Is there a bond in the 11nδ state of LiH³⁺?

An electron in ℝ³ has H = −½Δ − 3/r_A − 1/r_B in atomic units, with A and B fixed R apart. In ξ = (r_A+r_B)/R and η = (r_B−r_A)/R, the level that becomes 11n in the united atom, 11nδ, has axial angular momentum m = 2, no node in ξ and 8 nodes in η. With its energy E(R), does W = E + 3/R have a well, or dip under its limit at infinite R?

Bounds are rounded outwards (lower ones down, upper ones up), with the well's depth rounded down and distances after "good to" up. The percentage comes from the printed numbers.

The levels 3dδ, 4fδ, … differ only in η nodes and never cross. At large R the first 8 go to A's n = 3 to 9 and B's n = 3, so 11nδ ends at −9/200 on A, with n = 10 and parabolic numbers n₁ = 0, n₂ = 7. There W ≈ −0.04500 + 2/R − 35/R² − 3250/(3R³) (uncertified), which repels at long range through the charges 1 and 2 of the fragments.

With E = −2p²/R², 2r_Ar_B(H−E) is the sum of X = −∂(ξ²−1)∂ + 4/(ξ²−1) + p²(ξ²−1) − 4Rξ on ξ > 1 and Y = −∂(1−η²)∂ + 4/(1−η²) + p²(1−η²) − 2Rη on |η| < 1. X's lowest eigenvalue α and Y's ninth β grow with p and cancel at the level, so 11nδ lies above a trial energy exactly when α + β > 0 there. On Laguerre and Legendre series, X and Y are diagonal plus a sum of squares. Dropping the squares beyond a cut gives exact floors under α and β, and zeroing the coefficients beyond it gives ceilings.
An uncertified scan of the curve suggests three distances, and their energies the trial value W = −0.034, where p² = 1.5R + 0.017R²:
R = 60, p² ≈ 151.20: α ≥ −198 and β ≥ 205, so α + β ≥ 7.
R = 80, p² ≈ 228.80: α ≤ −262.5 and β ≤ 261.1, so α + β ≤ −1.4.
R = 100, p² ≈ 320.00: α ≥ −327.6 and β ≥ 329.7, so α + β ≥ 2.1.
So W is under −0.034 at 80 but above it at 60 and 100, and has a minimum between. Shorter cuts at N Laguerre and L Legendre terms show how many that takes:
N | L | W(60) ≥ | W(80) ≤ | W(100) ≥ | well? | time
2 | 14 | −0.0501 | −0.0296 | −0.1102 | undecided | 7 ms
2 | 16 | −0.0381 | −0.0324 | −0.0713 | undecided | 7 ms
3 | 18 | −0.0302 | −0.0341 | −0.0543 | undecided | 8 ms
3 | 20 | −0.0297 | −0.0345 | −0.0421 | undecided | 8 ms
3 | 23 | −0.0296 | −0.0345 | −0.0335 | yes | 9 ms
4 | 23 | −0.0294 | −0.0345 | −0.0334 | yes | 8 ms

Closer triples narrow it. W(80) is at least 3.5×10⁻⁵ under W(78) and 4.5×10⁻⁵ under W(82). W(79.8) is at least 3.6×10⁻⁷ under W(79.6) and 4.8×10⁻⁷ under W(80). W(79.78) is at least 6.3×10⁻⁹ under W(79.76) and 2.1×10⁻⁹ under W(79.8). So a minimum lies within 0.02 of 79.78, where W ≤ −0.03457.

Here are more enclosures along 11nδ. The kinetic energy T, and W's slope, which the virial theorem gives as −(W+T)/R from unrounded values, are uncertified.
R | E | W + 9/200 | T | slope
48 | [−0.0805, −0.0804] | [0.0270, 0.0271] | 0.0850 | −0.0014
64 | [−0.0783, −0.0782] | [0.0135, 0.0137] | 0.0589 | −0.00043
80 | [−0.0721, −0.0720] | [0.0104, 0.0105] | 0.0342 | 4.5×10⁻⁶
100 | [−0.0634, −0.0633] | [0.0116, 0.0117] | 0.0279 | 5.5×10⁻⁵
129 | [−0.0557, −0.0556] | [0.0125, 0.0127] | 0.0300 | 1.9×10⁻⁵
200 | [−0.0511, −0.0510] | [0.0089, 0.0090] | 0.0437 | −3.9×10⁻⁵

To cover the gaps between these points, note that the product RE falls as R grows, with slope −T. So a floor under E at R keeps W ≥ −0.0365 inwards as far as (RE + 3)/(−0.0365):
E(129) ≥ −0.0557 gives RW ≥ −4.1853, good to 115.
E(115) ≥ −0.0589 gives RW ≥ −3.7735, good to 104.
E(104) ≥ −0.062 gives RW ≥ −3.448, good to 94.5.
E(94.5) ≥ −0.0655 gives RW ≥ −3.18975, good to 87.4.
E(87.4) ≥ −0.0686 gives RW ≥ −2.99564, good to 82.1.
E(82.1) ≥ −0.0711 gives RW ≥ −2.83731, good to 77.8.
E(77.8) ≥ −0.0731 gives RW ≥ −2.68718, good to 73.7.
E(73.7) ≥ −0.0749 gives RW ≥ −2.52013, good to 69.1.
E(69.1) ≥ −0.0766 gives RW ≥ −2.29306, good to 62.9.
E(62.9) ≥ −0.0786 gives RW ≥ −1.94394, good to 53.3.
E(53.3) ≥ −0.0805 gives RW ≥ −1.29065, good to 36.
E(36) ≥ −0.0767 gives RW ≥ 0.2388, good to 0.
That is 12 steps. W ≥ −0.035 takes 26 steps (0.2 s). W ≥ −0.03463 takes 67 steps (0.6 s).

So the least W for R ≤ 129 is in [−0.03463, −0.03457], a gap of 2.7% of the depth 0.00219 that comes next. Leaving the well outwards costs at least 0.00219 hartree, as W(129) ≥ −0.03238. Its bottom is at least 0.010 above −9/200, so this well is only metastable.